Cutting a C₂₃H₁₇ cation with four hexagons into fragments: lower bounds in the Hubbard model

The neutral parent is C₂₃H₁₇, with the SMILES [CH2]c1cc2c(C=Cc3ccccc3)cccc2c2ccccc12. Its 23 carbons, numbered in that order, have one π orbital each, and the 26 bonds are 1–2–…–13, 14–15–…–23, 2–23, 4–17, 5–14, 8–13 and 18–23. The Hamiltonian is H = −t Σ hᵢⱼ + U Σ nᵢ↑nᵢ↓, where hᵢⱼ = Σσ (c†ᵢσ cⱼσ + h.c.) hops along a bond. Here t = 1 and U = 2, so energies are in units of t.

We bound E₀, the lowest energy of this finite lattice model with 22 π electrons, using interacting pieces of at most six atoms.

Bounds are rounded outwards (lower ones down, upper ones up, after a tiny safety margin that can shift even round values), unless marked “about”. Gaps and percentages come from the printed numbers.

From above, the best determinant found, which breaks spin symmetry with |n↑ − n↓| up to 0.37, gives −20.613 and a matrix-product state of bond dimension 300 gives E₀ ≤ −22.094, with a hopping energy of −29.7. For a lower bound, put xᵢ = nᵢ − 1 and qᵢ = xᵢ²/2. Since Σxᵢ = −1, the on-site terms equal 2Σqᵢ − 1, and any multiple μ(Σxᵢ + 1) can be subtracted. If H is cut into pieces, E₀ is at least the sum of their lowest eigenvalues, each taken over all electron numbers N and spins S (Anderson's bound).

Start with the bonds. Each term is shared equally among those of the 26 pieces that contain it. Here μ = −2.4, which leaves a constant of 1.4. Like pieces share a row.

piece | how many | N, S | energy ≥
−h₁₂ + 2q₁ + (2/3)q₂ + 2.4x₁ + 0.8x₂ | 1 | 1, 1/2 | −2.037
−h₂₃ + (2/3)q₂ + q₃ + 0.8x₂ + 1.2x₃ | 10 | 2, 0 | −1.653
−h₂,₂₃ + (2/3)(q₂ + q₂₃) + 0.8(x₂ + x₂₃) | 5 | 2, 0 | −1.695
−h₆₇ + q₆ + q₇ + 1.2(x₆ + x₇) | 10 | 1, 1/2 | −1.701

So E₀ ≥ 1.4 − 2.037 − 10×1.653 − 5×1.695 − 10×1.701 = −42.652. The pieces' ground states disagree: ⟨q₂⟩ is 0.144 in {1, 2} but 0.209 in {2, 23} (the symmetry-averaged trial state has 0.197). Moving a little of a term to the piece where it contributes the higher energy raises the sum.

The next table tunes the shares, then adds a free-electron piece that spans the whole graph (its minimum is −Σ|one-electron levels|), and then lets overlapping pieces trade terms Sᵢ·Sⱼ, xᵢxⱼ and longer hops that cancel in the sum. Each entry has its own tuned μ. A piece that lies inside a larger one is dropped. A linking piece is a bond that those rings miss, with its neighbours if that makes at most six.

pieces | how many | atoms in each | equal | tuned | free piece | trades | gap/hopping energy | seconds
bonds | 26 | 2 | −41.25 | −41.04 | −28.64 | −28.64 | 22% | 4.5
stars (an atom and its neighbours) | 22 | 3–4 | −26.70 | −25.13 | −24.95 | −24.63 | 8.5% | 8.3
connected triples | 36 | 3 | −29.16 | −28.03 | −25.87 | −25.54 | 12% | 15
hexagons with linking pieces | 8 | 4–6 | −25.98 | −24.75 | −24.01 | −23.62 | 5.1% | 24
connected sets of four | 57 | 4 | −29.49 | −24.71 | −24.56 | −23.70 | 5.4% | 81
bonds with all their neighbours | 25 | 4–6 | −26.87 | −24.51 | −24.36 | −23.14 | 3.5% | 69

For the bonds with all their neighbours, the three steps remove 49%, 3% and 26% of the equal shares' gap. Without the free piece, the tuned bonds do worse than simply dropping U, which gives about −31.19.

Here is a whole certificate on the hexagons with linking pieces, with the shares from the column “tuned” rounded. Here μ = −0.7, which leaves a constant of −0.3. A piece's slack is its mean in the trial state less its bound.

piece | copies | N, S | energy ≥ | slack
−h₁₂ − 0.6h₂₃ − 0.9h₂,₂₃ + 2q₁ + 1.9q₂ + 0.7x₁ + 0.5x₂ | 1 | tie, 2 to 4 electrons | −2.310 | 0.205
−0.4(h₂₃ + h₁₈,₂₃) − 0.1h₂,₂₃ − (h₃₄ + h₁₇,₁₈) − 0.7h₄,₁₇ + 0.1q₂ + 2q₃ + 1.3q₄ + 1.2(q₁₇ + q₁₈) + 0.4q₂₃ + 0.2(x₂ + x₁₇) + 0.7x₃ + 0.5x₄ + 0.1(x₁₈ + x₂₃) | 1 | 5, 1/2 | −3.614 | 1.018
−0.8h₄₅ − 0.9h₅₆ − 0.6h₅,₁₄ − 0.3h₆₇ + 0.3q₄ + 1.7q₅ + 1.2q₆ + 0.1(q₇ + q₁₄) + 0.4(x₅ + x₆) + 0.2x₇ | 1 | 5, 1/2 | −2.453 | 0.352
−0.2h₄₅ − 0.3h₄,₁₇ − 0.4h₅,₁₄ − (h₁₄,₁₅ + h₁₅,₁₆ + h₁₆,₁₇) + 0.4q₄ + 0.3q₅ + 1.9q₁₄ + 2(q₁₅ + q₁₆) + 0.8q₁₇ + 0.2x₄ + 0.3x₅ + 0.7(x₁₄ + x₁₅ + x₁₆) + 0.5x₁₇ | 1 | 5, 1/2 | −3.739 | 0.363
−0.1h₅₆ − 0.3h₆₇ − 0.2h₇₈ + 0.6q₆ + 0.7q₇ + 0.1q₈ + 0.1(x₆ + x₇) | 1 | 4, 0 | −0.562 | 0.105
−0.4h₆₇ − 0.8h₇₈ − 0.5(h₈₉ + h₈,₁₃) + 0.2(q₆ + q₉ + q₁₃) + 1.2q₇ + 1.4q₈ + 0.2(x₆ + x₈) + 0.4x₇ | 1 | 5, 1/2 | −2.064 | 0.228
−0.5(h₈₉ + h₈,₁₃) − (h₉,₁₀ + h₁₀,₁₁ + h₁₁,₁₂ + h₁₂,₁₃) + 0.5q₈ + 1.8(q₉ + q₁₃) + 2(q₁₀ + q₁₁ + q₁₂) + 0.5x₈ + 0.7(x₉ + x₁₀ + x₁₁ + x₁₂ + x₁₃) | 1 | 5, 1/2 | −4.543 | 0.129
−(h₁₈,₁₉ + h₁₉,₂₀ + h₂₀,₂₁ + h₂₁,₂₂ + h₂₂,₂₃) − 0.6h₁₈,₂₃ + 0.8q₁₈ + 2(q₁₉ + q₂₀ + q₂₁ + q₂₂) + 1.6q₂₃ + 0.6(x₁₈ + x₂₃) + 0.7(x₁₉ + x₂₀ + x₂₁ + x₂₂) | 1 | 6, 0 | −5.250 | 0.340

So E₀ ≥ −0.3 − 2.310 − 3.614 − 2.453 − 3.739 − 0.562 − 2.064 − 4.543 − 5.250 = −24.835. The slacks add up to 2.740, which is this certificate's gap up to rounding, and 37% of that lies in the piece on {2, 3, 4, 17, 18, 23}. The best entry in the table of all the cuts gives −23.14 ≤ E₀ ≤ −22.094.